Sturmian bounds for Li₂HeH₄¹¹⁺ as an evenly spaced chain

Nuclei 1–7, of charges 1, 1, 3, 2, 3, 1, 1, are fixed on the z axis at 0, 0.5, 1, 1.5, 2, 2.5 and 3. An electron in ℝ³, at distances r₁, …, r₇ from them, has H = −½Δ − 1/r₁ − 1/r₂ − 3/r₃ − 2/r₄ − 3/r₅ − 1/r₆ − 1/r₇ in atomic units. We enclose its ground energy E.

Bounds are rounded outwards (lower ones down, upper ones up), and the ratios Mv/v up for E's lower bound and down for its upper one. Gaps and percentages of −E come from the printed bounds.

The point group D∞h makes the sites within {1,7}, {2,6} and {3,5} equivalent. The table gives the distances Rᵢⱼ, the potential of the other charges Zⱼ, and ⟨H⟩ (rounded up) in each nucleus's own 1s orbital. Distances, overlaps and matrices are shown rounded, but used unrounded.
site | to 1 | to 2 | to 3 | to 4 | to 5 | to 6 | to 7 | Σ Zⱼ/Rᵢⱼ | 1s energy
1 | 0 | 0.5 | 1 | 1.5 | 2 | 2.5 | 3 | 8.57 | −6.88
2 | 0.5 | 0 | 0.5 | 1 | 1.5 | 2 | 2.5 | 12.9 | −8.15
3 | 1 | 0.5 | 0 | 0.5 | 1 | 1.5 | 2 | 11.2 | −14.8
4 | 1.5 | 1 | 0.5 | 0 | 0.5 | 1 | 1.5 | 15.3 | −13.9
Site 3 gives E ≤ −14.8, and merging all 12 units of charge gives E ≥ −72.

In the inner product of −½Δ + k²/2, k/rᵢ = Σₙ Pᵢₙ/n, where Pᵢₙ projects on the n² Sturmians of shell n about site i (hydrogen orbitals, all with exponent k). So H ≥ −k²/2 exactly when K = Σ ZᵢPᵢₙ/n is at most k (Birman–Schwinger). Past shell N, replacing 1/n by 1/(N+1) raises K and gives a lower bound on E, while replacing it by 0 gives an upper bound. As Σₙ Pᵢₙ = 1, either leaves a finite matrix.

For N = 1, K ≤ 6 + ½Σ ZᵢPᵢ₁, and that sum's nonzero eigenvalues are those of Mᵢⱼ = S(Rᵢⱼ)Zⱼ, with the overlap S(R) = (1+kR)e^(−kR). For a positive v, the top one lies between the least and greatest (Mv)ᵢ/vᵢ (Collatz–Wielandt). At k = 7.7, S(0.5) = 0.103, S(1) = 0.0039 and the rest are under 0.0005. Here are M, with its columns summed over equivalent sites, and a v:
M | 1,7 | 2,6 | 3,5 | 4 | v | Mv/v
1 | 1.000 | 0.103 | 0.012 | <0.001 | 1 | 1.116
2 | 0.103 | 1.000 | 0.310 | 0.008 | 1 | 1.422
3 | 0.004 | 0.103 | 3.012 | 0.206 | 1 | 3.326
4 | <0.001 | 0.008 | 0.619 | 2 | 1 | 2.628
So K ≤ 6 + 3.326/2 ≤ 7.7, and E ≥ −29.645.
For the upper bound, K ≥ Σ ZᵢPᵢ₁. At k = 4.15, S(0.5) = 0.386, S(1) = 0.081, S(1.5) = 0.014, S(2) = 0.0023 and the rest are under 0.0005. Here are M, with its columns summed over equivalent sites, and a v:
M | 1,7 | 2,6 | 3,5 | 4 | v | Mv/v
1 | 1.000 | 0.386 | 0.250 | 0.029 | 1 | 4.392
2 | 0.386 | 1.002 | 1.201 | 0.162 | 3 | 4.767
3 | 0.083 | 0.400 | 3.244 | 0.772 | 8 | 4.176
4 | 0.029 | 0.162 | 2.317 | 2 | 8 | 4.380
So K reaches 4.176 ≥ 4.15, and E ≤ −8.61125.

More shells, with k tuned, give these bounds in interval arithmetic. Only functions invariant under D∞h are needed, as the ground state is positive.
N | functions | tail 12/(N+1) | lower | upper | gap/(−E) | time
1 | 4 | 6 | −28.8 | −8.8 | 120% | 20 ms
2 | 11 | 4 | −20.3 | −11.7 | 52% | 10 ms
3 | 22 | 3 | −18.1 | −13.9 | 25% | 10 ms
4 | 36 | 12/5 | −17.3 | −15.1 | 13% | 10 ms
6 | 75 | 12/7 | −16.87 | −16.24 | 3.8% | 20 ms
8 | 128 | 4/3 | −16.77 | −16.54 | 1.4% | 30 ms
12 | 276 | 12/13 | −16.718 | −16.657 | 0.37% | 70 ms
16 | 480 | 12/17 | −16.707 | −16.680 | 0.16% | 0.2 s
20 | 740 | 4/7 | −16.703 | −16.687 | 0.096% | 0.6 s
From N = 12 to 20 the gap falls like N^−2.6. The upper bound passes site 3's −14.8 by N = 4. An uncertified Ritz calculation in 328 Gaussians gives −16.697.

A cut only misprices the weight beyond it. Here, uncertified, are the N = 20 trial state's weights ⟨Pᵢₙ⟩ in percent, the Gaussians' ⟨1/rᵢ⟩ = −∂E/∂Zᵢ, and the same derivative of the N = 2 lower bound.
site | n=1 | 2 | 3 | 4 | 5 | 6 | 7 | n>7 | ⟨1/rᵢ⟩ | at N=2
1 | 0.1 | 1.0 | 5.4 | 15.1 | 22.7 | 20.4 | 13.2 | 22.1 | 0.704 | 1.75
2 | 2.8 | 12.8 | 24.5 | 23.1 | 15.7 | 9.0 | 4.3 | 7.8 | 1.13 | 1.91
3 | 32.9 | 25.2 | 21.2 | 11.3 | 4.5 | 1.7 | 0.9 | 2.3 | 2.21 | 3.32
4 | 49.6 | 31.1 | 15.3 | 0.5 | 1.8 | 0.6 | 0.2 | 0.9 | 2.75 | 3.06
So ⟨−½Δ⟩ ≈ −16.70 + 2×0.704 + 2×1.13 + 6×2.21 + 2×2.75 ≈ 5.7. Cutting only some sites from 20 shells to 2 drops the lower bound from −16.71 to −17.99 for {1,7} (7.7% of −E), −17.47 for {3,5} (4.6%), −17.39 for {2,6} (4.1%) and −16.77 for {4} (0.36%).

Changing the charge of {2,6}, at N = 20:
charge | E
0.25 | [−15.030, −15.016]
0.5 | [−15.583, −15.569]
0.75 | [−16.141, −16.126]
1 | [−16.703, −16.687]
1.25 | [−17.270, −17.254]
1.5 | [−17.844, −17.827]
E is concave in it, with slope −2⟨1/r₂⟩. So the chords from 1 to 0.25 and 1.5 prove 1.1 ≤ ⟨1/r₂⟩ ≤ 1.16.